An electron and a repulsive charge in a spherical cavity: hypervirial bounds

In effective atomic units, H = −½∇² + 1/r acts in the 3D continuum region r < 6, with ψ = 0 at r = 6. Use moments of the density to locate E, the lowest level with ℓ = 0, and its force on the wall at r = R = 6, meaning −∂E/∂R at fixed potential. Levels are counted within that sector.

Bounds, including intermediate ones, are rounded outwards (lower ones down, upper ones up), and the e at which the search starts is rounded down. Gaps come from the printed numbers.

With r = 6x and e = 72E, u = r × (radial function) obeys −u″ + Qu = eu, where Q = 12/x. Let ∫u² dx = 1 and w = u′(1)². For g(0) = 0, the commutator with g∂ + ∂g gives ⟨Dg⟩ = g(1)w, where Dg = ½g‴ + 2(e − Q)g′ − Q′g. So
  g = x: w = 2e − 12⟨1/x⟩
  g = x²: w = 4e⟨x⟩ − 36
  g = x³: w = 6e⟨x²⟩ + 3 − 60⟨x⟩
  g = x⁴: w = 8e⟨x³⟩ + 12⟨x⟩ − 84⟨x²⟩
  g = x⁵: w = 10e⟨x⁴⟩ + 30⟨x²⟩ − 108⟨x³⟩
  g = x⁶: w = 12e⟨x⁵⟩ + 60⟨x³⟩ − 132⟨x⁴⟩
  g = x⁷: w = 14e⟨x⁶⟩ + 105⟨x⁴⟩ − 156⟨x⁵⟩
  g = x⁸: w = 16e⟨x⁷⟩ + 168⟨x⁵⟩ − 180⟨x⁶⟩
If Dg > 0 inside and g(1) ≤ 0, the two sides have opposite signs, so no level has that e. Dg is linear in e, so checking two energies excludes all between. The windows below are placed knowing the levels, from local-energy bounds.

Since 1/r ≥ 1/6, and the lowest level without it is at least 0.137, E ≥ 0.3036. The search therefore starts at e = 21.

g = −x² + 2x³ − 20x⁴ + 32x⁵ − 13x⁶ has g(1) = 0 and
  x·Dg = e(−4x² + 12x³ − 160x⁴ + 320x⁵ − 156x⁶) + 42x − 360x² + 2640x³ − 4236x⁴ + 1716x⁵.
At e = 21 that is 42x − 444x² + 2892x³ − 7596x⁴ + 8436x⁵ − 3276x⁶, which stays above 14x on 0 < x < 1, coming closest near x = 0.61.
At e = 25 that is 42x − 460x² + 2940x³ − 8236x⁴ + 9716x⁵ − 3900x⁶, which stays above 0.71x on 0 < x < 1, coming closest near x = 0.57.
This excludes 21 ≤ e ≤ 25.

g = −4x² + 26x³ − 104x⁴ + 165x⁵ − 107x⁶ + 24x⁷ has g(1) = 0 and
  x·Dg = e(−16x² + 156x³ − 832x⁴ + 1650x⁵ − 1284x⁶ + 336x⁷) + 222x − 2808x² + 13686x³ − 24240x⁴ + 16644x⁵ − 3744x⁶.
At e = 25 that is 222x − 3208x² + 17586x³ − 45040x⁴ + 57894x⁵ − 35844x⁶ + 8400x⁷, which stays above 5.2x on 0 < x < 1, coming closest near x = 0.20.
At e = 27 that is 222x − 3240x² + 17898x³ − 46704x⁴ + 61194x⁵ − 38412x⁶ + 9072x⁷, which stays above 0.26x on 0 < x < 1, coming closest near x = 0.59.
This excludes 25 ≤ e ≤ 27.

g = −2x² + 15x³ − 127x⁴ + 451x⁵ − 706x⁶ + 503x⁷ − 134x⁸ has g(1) = 0 and
  x·Dg = e(−8x² + 90x³ − 1016x⁴ + 4510x⁵ − 8472x⁶ + 7042x⁷ − 2144x⁸) + 117x − 2424x² + 24198x³ − 91068x⁴ + 146007x⁵ − 100980x⁶ + 24120x⁷.
At e = 44 that is 117x − 2776x² + 28158x³ − 135772x⁴ + 344447x⁵ − 473748x⁶ + 333968x⁷ − 94336x⁸, which stays above 0.74x on 0 < x < 1, coming closest near x = 0.46.
At e = 52 that is 117x − 2840x² + 28878x³ − 143900x⁴ + 380527x⁵ − 541524x⁶ + 390304x⁷ − 111488x⁸, which stays above 0.7x on 0 < x < 1, coming closest near x = 0.77.
This excludes 44 ≤ e ≤ 52.

Local-energy bounds show that the lowest level is the only one between e = 27 and 44, with the next Δ ≈ 38.5 higher. For each degree of g, linear programs extend chains of excluded windows inwards from those two values until the steps become small, each aimed part of the way to the known level and checked exactly. On what is left, any g with g(1) = 1 puts w between the extremes of Dg.
degree | new windows | e ≥ | e ≤ | gap/Δ | w ≥ | w ≤ | seconds
4 | 0 | 27 | 44 | 0.44 | 2 | 65 | 0.06
6 | 0 | 27 | 44 | 0.44 | 6 | 64 | 0.08
8 | 13 | 31.6 | 35.2 | 0.094 | 27 | 49 | 0.3
10 | 14 | 33.1 | 34.6 | 0.039 | 38.1 | 47.2 | 0.4
12 | 22 | 34.03 | 34.50 | 0.012 | 44.2 | 47.2 | 0.7
14 | 4 | 34.05 | 34.49 | 0.011 | 44.4 | 47.2 | 0.3
16 | 3 | 34.07 | 34.49 | 0.011 | 44.5 | 47.2 | 0.4
The best of these give 0.4731 ≤ E ≤ 0.4791, and the force w/(2R³) = w/432 lies between 0.1030 and 0.1093.

The eigenfunction has e ≈ 34.48, ⟨1/x⟩ ≈ 1.823, ⟨x⟩ ≈ 0.6024 and ⟨x²⟩ ≈ 0.3878 (uncertified), so the first relation reads w ≈ 68.96 − 21.88 ≈ 47.1.